Free energy of the spin-½ XYZ model on the square lattice at T = 8

The infinite square lattice has a site at each integer (x,y). Bonds join sites that differ by (1,0) or (0,1). Each site has Pauli matrices X, Y, Z, and H is the sum of −XᵢXⱼ − 2 YᵢYⱼ − 3 ZᵢZⱼ over bonds. Bound f = −T ln tr e^(−H/T) per site.

Bounds are rounded outwards (lower ones down, upper ones up). Gaps and their scale Δ come from the printed numbers, and Δ is rounded up.

Cover the lattice with copies of a tile of N sites. The product of their Gibbs states gives Nf ≤ −T ln tr e^(−H_tile/T) + ⟨cut bonds⟩ (Gibbs–Bogoliubov). For a lower bound, put bonds related by H's symmetries in one class, and divide each coupling in the tile by the share of its class that the tiles keep. H is then the mean of that tiling's symmetric images, and as f is concave in H, Nf is at least the scaled tile's free energy.

The tile 1 = (0,0), 2 = (0,1), repeated by (1,0) and (0,2), has these levels.
even number of ↓: on ↑↑, ↓↓, [−3, 1; 1, −3] gives −4, −2
odd number of ↓: on ↑↓, ↓↑, [3, −3; −3, 3] gives 0, 6
The trace is e^(1/2) + e^(1/4) + 1 + e^(−3/4) ≈ 4.4051, and the cut bonds average zero, so f ≤ −5.9310. Scaling 1–2 by 4 makes the trace e^(2) + e^(1) + 1 + e^(−3) ≈ 11.1571, so f ≥ −9.6484.

The tile 1 = (0,−1), 2 = (0,0), 3 = (0,1), repeated by (1,0) and (0,3), has these levels.
even number of ↓: on ↑↑↑, ↑↓↓, ↓↑↓, ↓↓↑, [−6, 1, 0, 1; 1, 0, −3, 0; 0, −3, 6, −3; 1, 0, −3, 0] gives −6.404, −1.822, 0, 8.226
odd number of ↓: on ↑↑↓, ↑↓↑, ↓↑↑, ↓↓↓, [0, −3, 0, 1; −3, 6, −3, 0; 0, −3, 0, 1; 1, 0, 1, −6] gives −6.404, −1.822, 0, 8.226
With them unrounded, the trace is 2e^(0.80048) + 2e^(0.2278) + 2 + 2e^(−1.0283) ≈ 9.6801, so f ≤ −6.0535. Scaling 1–2, 2–3 by 3 makes the trace 2e^(2.4014) + 2e^(0.683) + 2 + 2e^(−3.08) ≈ 28.13, so f ≥ −8.8983.

The tile 1 = (0,−1), 2 = (1,−1), 3 = (0,0), 4 = (1,0), repeated by (2,0) and (0,2), has these levels.
even number of ↓: the characteristic polynomial has the factor E³ − 224E − 768, and the levels are −12.808, −12, −3.645, 0 (×3), 12, 16.452
odd number of ↓: −8, −4, 0 (×4), 4, 8
With them unrounded, the trace is e^(1.60) + e^(3/2) + e^(1) + e^(1/2) + e^(0.46) + … ≈ 23.71, so f ≤ −6.3317. Scaling 1–2, 1–3, 2–4, 3–4 by 2 makes the trace e^(3.20) + e^(3) + e^(2) + e^(1) + e^(0.91) + … ≈ 64.83, so f ≥ −8.3436.

These are the bounds from the most compact tiles found, with times that leave out that search.
N | bonds kept | f ≥ | f ≤ | time
2 | 1 of 4 | −9.6484 | −5.9310 | 0.01 s
3 | 2 of 6 | −8.8983 | −6.0535 | <0.01 s
4 | 4 of 8 | −8.3436 | −6.3317 | <0.01 s
6 | 7 of 12 | −8.0314 | −6.4607 | 0.01 s
8 | 10 of 16 | −7.8987 | −6.5255 | 0.04 s
9 | 12 of 18 | −7.7924 | −6.5931 | 0.1 s

Now order the sites by y, then x. Give each a shield, a few earlier sites, and let h be its bonds to earlier sites. By strong subadditivity, f is at least the mean over sites of ⟨h⟩ − T[S(site and shield) − S(shield)]. Each term alone is at least −T ln λmax(R), where R is e^(−h/T) traced over the site.
(0,0) has the earlier neighbours (−1,0), (0,−1), and R has eigenvalues 2.000, 2.270, 2.605, 2.806. Its shield then grows by (1,−1), (2,−1), (3,−1), (−2,0).
So −8 ln(2.806) gives f ≥ −8.26. The Markov entropy decomposition instead minimizes that mean over density matrices that agree wherever their images under H's symmetries overlap, with shields grown to k sites. Its gap to the best tiling's f ≤ −6.5931 is given relative to Δ = 1.67, the most that the best lower bound lets f lie below −T ln 2.
k | unknown averages | f ≥ | gap/Δ | time
2 | 6 | −7.7987 | 72% | 0.04 s
3 | 24 | −7.3695 | 46% | 0.04 s
4 | 108 | −7.2655 | 40% | 0.1 s
5 | 474 | −7.2468 | 39% | 2 s
6 | 1590 | −7.2074 | 37% | 110 s

These are some uncertified averages in the density matrices that attain those bounds, with a dash where none of them holds the sites.
average | k = 2 | k = 3 | k = 6
⟨XX⟩ on (0,0), (1,0) | 0.001 | 0.012 | 0.019
⟨YY⟩ on (0,0), (1,0) | 0.146 | 0.159 | 0.172
⟨ZZ⟩ on (0,0), (1,0) | 0.575 | 0.509 | 0.446
⟨ZZ⟩ on (0,0), (1,−1) | 0.898 | 0.495 | 0.334
⟨ZZ⟩ on (−1,0), (1,−1) | – | 0.817 | 0.281

For comparison, the high-temperature series −T ln 2 − 14T⁻¹ + 12T⁻² + (49/3)T⁻³ is no bound. It is set beside the bounds on f here.
T | k = 4 ≥ | tiles ≤ | series
32 | −22.609 | −22.464 | −22.606
16 | −11.935 | −11.642 | −11.914
8 | −7.266 | −6.593 | −7.076
4 | −6.137 | −4.667 | −5.267
2 | −6.098 | −4.243 | −3.345